When does a Dirac level dive? Critical couplings of the softened Coulomb field 1/(r⁴ + 1)^(1/4) in two dimensions

In the continuum in two dimensions (ħ = c = 1, unit mass), the radial Dirac equations are G′ + κG/r = (1 + E − V)F and F′ − κF/r = (1 − E + V)G. Here V = −ζf, with f = 1/(r⁴ + 1)^(1/4). For κ = −1/2, 1/2 and −3/2, bound the ζ at which the lowest level reaches the lower continuum, E = −1. Errors are relative to that ζ.

Bounds are rounded outwards (lower ones down, upper ones up). Errors come from the printed numbers.

At E = −1, eliminating F leaves the form ∫[(G′ + κG/r)²/(ζf) + (2 − ζf)G²] dr, which is positive until the level dives. Completing the square with any y(r) gives ζ ≥ inf L, where L = (2 + y′ − 2κy/r)/((1 + y²)f). Setting the form to zero for a trial G, with averages in G², gives ζ ≤ (1 + √(1 + PK))/P, with P = ⟨f⟩ and K = ⟨(G′/G + κ/r)²/f⟩. From a simple start, and with coefficients from convex optimization, each step adds the term that does best and can be rounded and proved in interval arithmetic, with near ties going to the shorter formula. A few of the others, picked by rank, are compared with it, using unrounded and uncertified optima. The tables give L at a few radii, the lower bound's error, and the time to round and prove it. Errors are measured from the middle of a validated node count's interval.

Take κ = −1/2.
1. With y = 0.3, L = (2 + 0.3/r)/(1.09f) ≥ 2.35, tightest at r ≈ 0.69.
2. Adding r/√(4 + r²) removes 72% of the error. That gain would be 99.6% as large with ln(1 + 0.5r) and 26% with r/(1 + r²). The constant drops out. With y = r/√(4 + r²), y′ + y/r = (8 + r²)/(4 + r²)^(3/2) and L ≥ 2.74, tightest at r ≈ 0.80.
3. Adding r/√(1 + r²) removes 93% of the error. That gain would be 92% as large with r/(1 + r²) and under 1% with a constant. With y = 2.32r/√(4 + r²) − 0.718r/√(1 + r²), y′ + y/r = 2.32(8 + r²)/(4 + r²)^(3/2) − 0.718(2 + r²)/(1 + r²)^(3/2) and L ≥ 2.884, tightest at r ≈ 0 and 0.99.
4. Adding r/(0.25 + r²) removes 60% of the error. That gain would be 96% as large with r e^(−r) and 78% with ln(1 + 0.5r). With y = 2.42r/√(4 + r²) − 0.797r/√(1 + r²) + 0.0085r/(0.25 + r²), y′ + y/r = 2.42(8 + r²)/(4 + r²)^(3/2) − 0.797(2 + r²)/(1 + r²)^(3/2) + 0.068/(1 + 4r²)² and L ≥ 2.8904, tightest at r ≈ 0.79.
A node count gives 2.89463 < ζ < 2.89464.
step | L(0.09) | L(0.37) | L(0.76) | L(1.3) | L(2) | error | time
1 | 4.89 | 2.59 | 2.36 | 2.87 | 4.01 | 19% | 10 ms
2 | 2.99 | 2.89 | 2.74 | 2.93 | 3.43 | 5.3% | 20 ms
3 | 2.886 | 2.905 | 2.890 | 2.887 | 2.893 | 0.37% | 90 ms
4 | 2.8931 | 2.8921 | 2.8906 | 2.8994 | 2.8928 | 0.15% | 0.2 s
G = √r e^(−1.1r) has P ≈ 0.846511 and K = ⟨1.1²/f⟩ ≈ 1.53542, so ζ ≤ 2.973 (2.7%). G = √r e^(−0.58r²) has P ≈ 0.876526 and K = ⟨(1.16r)²/f⟩ ≈ 1.62833, so ζ ≤ 2.919 (0.84%).

Take κ = 1/2.
1. With y = −0.3, L = (2 + 0.3/r)/(1.09f) ≥ 2.35, tightest at r ≈ 0.68.
2. Adding 1/√r removes 94% of the error. That gain would be 97% as large with r/(0.5 + r). With y = 1.66 − 1.8/√r, y′ − y/r = −1.66/r + 2.7/r^(3/2) and L ≥ 3.534, tightest at r ≈ 1.2.
3. Adding r/(0.2 + r) removes 84% of the error. That gain would be 83% as large with r e^(−5r). With y = 11 − 4.204/√r − 8.3154r/(0.2 + r), y′ − y/r = −11/r + 6.306/r^(3/2) + 8.3154r/(0.2 + r)² and L ≥ 3.598, tightest at r ≈ 0.53 and 1.5.
A node count gives 3.61042 < ζ < 3.61043.
step | L(0.1) | L(0.47) | L(0.91) | L(1.5) | L(3) | error | time
1 | 4.59 | 2.45 | 2.44 | 3.17 | 5.80 | 35% | 10 ms
2 | 4.102 | 3.586 | 3.561 | 3.578 | 4.271 | 2.1% | 80 ms
3 | 3.775 | 3.600 | 3.600 | 3.599 | 3.721 | 0.34% | 0.1 s
G = r^(3/2) e^(−1.6r) has P ≈ 0.749525 and K = ⟨(2/r − 1.6)²/f⟩ ≈ 2.73738, so ζ ≤ 3.665 (1.5%). G = r² e^(−2.1r) has P ≈ 0.766389 and K = ⟨(2.5/r − 2.1)²/f⟩ ≈ 2.80066, so ζ ≤ 3.6194 (0.25%).

Take κ = −3/2.
1. With y = 0.5, L = (2 + 1.5/r)/(1.25f) ≥ 3.32, tightest at r ≈ 0.94.
2. Adding r/(25 + r²) removes 87% of the error. That gain would be 94% as large with r e^(−2r). The constant drops out. With y = 15r/(25 + r²), y′ + 3y/r = 30(50 + r²)/(25 + r²)² and L ≥ 3.8, tightest at r ≈ 1.1.
3. Adding ln(1 + 0.5r) removes 58% of the error. That gain would be 98% as large with r/(5 + r). With y = 28.7r/(25 + r²) − 1.373 ln(1 + 0.5r), y′ + 3y/r = 57.4(50 + r²)/(25 + r²)² − 1.373(3 ln(1 + 0.5r)/r + 1/(2 + r)) and L ≥ 3.843, tightest at r ≈ 0, 0.92 and 2.5.
A node count gives 3.87430 < ζ < 3.87431.
step | L(0.3) | L(0.64) | L(1) | L(1.6) | L(3) | error | time
1 | 5.61 | 3.61 | 3.33 | 3.90 | 6.02 | 14% | 8 ms
2 | 4.259 | 3.950 | 3.804 | 3.843 | 3.862 | 1.9% | 30 ms
3 | 3.969 | 3.886 | 3.846 | 3.889 | 3.896 | 0.81% | 70 ms
G = r^(3/2) e^(−1.7r) has P ≈ 0.771602 and K = ⟨1.7²/f⟩ ≈ 4.03121, so ζ ≤ 3.924 (1.3%). G = r² e^(−2.2r) has P ≈ 0.783691 and K = ⟨(0.5/r − 2.2)²/f⟩ ≈ 4.04564, so ζ ≤ 3.8819 (0.20%).

The local and trial bounds alone prove that κ = −1/2 dives before κ = 1/2, and prove that κ = 1/2 dives before κ = −3/2.